The best order of 6 unequal parallel dipoles in a linear harmonic trap

6 classical particles move on the x axis: 2 of kind A (moment q = 1, trap energy 1.5x²) and 4 of kind B (moment q = 1, trap energy 2x²). A pair at distance r adds qq′/r³. Find the order in the ground state, and enclose its energy E₀.

Bounds, including the cost of other orders, are rounded outwards (lower ones down, upper ones up), and the closest rival's energy down and its slack up. Percentages come from the printed bounds.

Clusters first. Write each trap energy as kx²/2. The k total 22, so Lagrange's identity bounds the trap energy below by Σ_pairs kk′r²/44, and each pair can be minimized alone.
pair | number | energy | best r | minimum
AA | 1 | (9/44)r² + 1/r³ | 1.49 | 0.7564
AB | 8 | (3/11)r² + 1/r³ | 1.406 | 0.8989
BB | 6 | (4/11)r² + 1/r³ | 1.328 | 1.0683
So E₀ ≥ 14.35. The sum of a triple's three such pair energies has the minimum (certified as below) ABA 3.192 (×4), ABB 3.677 (×12), BBB 4.232 (×4). Each pair lies in 4 triples, and dividing the total by 4 gives E₀ ≥ 18.45. The 15 clusters of 4, divided by 6, give 22.20. The 6 clusters of 5, divided by 4, give 25.72.

In a fixed order each pair energy is convex in x′ − x, so it lies above its tangent at trial positions, a constant force 3qq′/r⁴. The particles then decouple. With G the net force on one from the others, minimizing kx²/2 − Gx gives E ≥ E_trial − Σ (kx − G)²/(2k) for that whole order. Take ABBBBA at −1.99, −1.12, −0.37, 0.37, 1.12, 1.99. For each later particle, a row gives the distance, the pair energy and the force on that particle.
A₁ | 0.87, 1.519, 5.237 | 1.62, 0.235, 0.436 | 2.36, 0.076, 0.097 | 3.11, 0.033, 0.032 | 3.98, 0.016, 0.012
B₂ | 0.75, 2.37, 9.481 | 1.49, 0.302, 0.609 | 2.24, 0.089, 0.119 | 3.11, 0.033, 0.032
B₃ | 0.74, 2.468, 10.004 | 1.49, 0.302, 0.609 | 2.36, 0.076, 0.097
B₄ | 0.75, 2.37, 9.481 | 1.62, 0.235, 0.436
B₅ | 0.87, 1.519, 5.237
particle | G | kx | slack
A₁ | −5.814 | −5.97 | 0.0041
B₂ | −5.004 | −4.48 | 0.034
B₃ | −0.793 | −1.48 | 0.059
B₄ | 0.793 | 1.48 | 0.059
B₅ | 5.004 | 4.48 | 0.034
A₆ | 5.814 | 5.97 | 0.0041
The rows' pair energies sum to 1.879 + 2.794 + 2.846 + 2.605 + 1.519, and the trap adds 17.446. The minimum for ABBBBA is therefore in [28.89, 29.09].

trial for ABBBBA | lower | upper | gap/E₀
equal spacing 0.8 from −2, matched to the equilibrium | 23.1 | 29.5 | 22%
equilibrium rounded to 0.1 | 13 | 30 | 58%
equilibrium rounded to 0.01 | 28.89 | 29.09 | 0.69%
equilibrium rounded to 0.001 | 29.085139 | 29.085187 | 0.00017%
Measured from the final upper bound, the cluster bounds leave 51%, 37%, 24% and 12%.

The closest rival, AABBBB, taken at −2.11, −1.26, −0.5, 0.24, 0.98, 1.8, has the unbalanced forces −0.008, −0.211, 0.702, −0.776, 0.226, 0.096, so it can't go below its energy less its slack, 30.172 − 0.152 = 30.02. Certifying all 9 orders (up to reflection) at their equilibria, in interval arithmetic, took 0.01 s.
rank | order | spacings | E, at least
1 | ABBBBA | 0.86, 0.76, 0.73, 0.76, 0.86 | 29.085183
2 | AABBBB | 0.85, 0.76, 0.73, 0.75, 0.82 | 30.16
3 | ABBBAB | 0.86, 0.75, 0.73, 0.75, 0.81 | 30.35
4 | ABABBB | 0.86, 0.75, 0.73, 0.74, 0.82 | 30.81
5 | ABBABB | 0.86, 0.75, 0.73, 0.74, 0.82 | 30.87
6 | BABBAB | 0.81, 0.75, 0.73, 0.75, 0.81 | 31.64
7 | BAABBB | 0.80, 0.74, 0.72, 0.74, 0.82 | 32.14
8 | BABABB | 0.81, 0.75, 0.72, 0.74, 0.81 | 32.18
9 | BBAABB | 0.81, 0.73, 0.72, 0.73, 0.81 | 32.73
The first equilibrium's energy is at most 29.085184. So 29.085183 ≤ E₀ ≤ 29.085184, and the ground state is ABBBBA. Any inequivalent order costs at least 1.0 more, about 3.4% of E₀.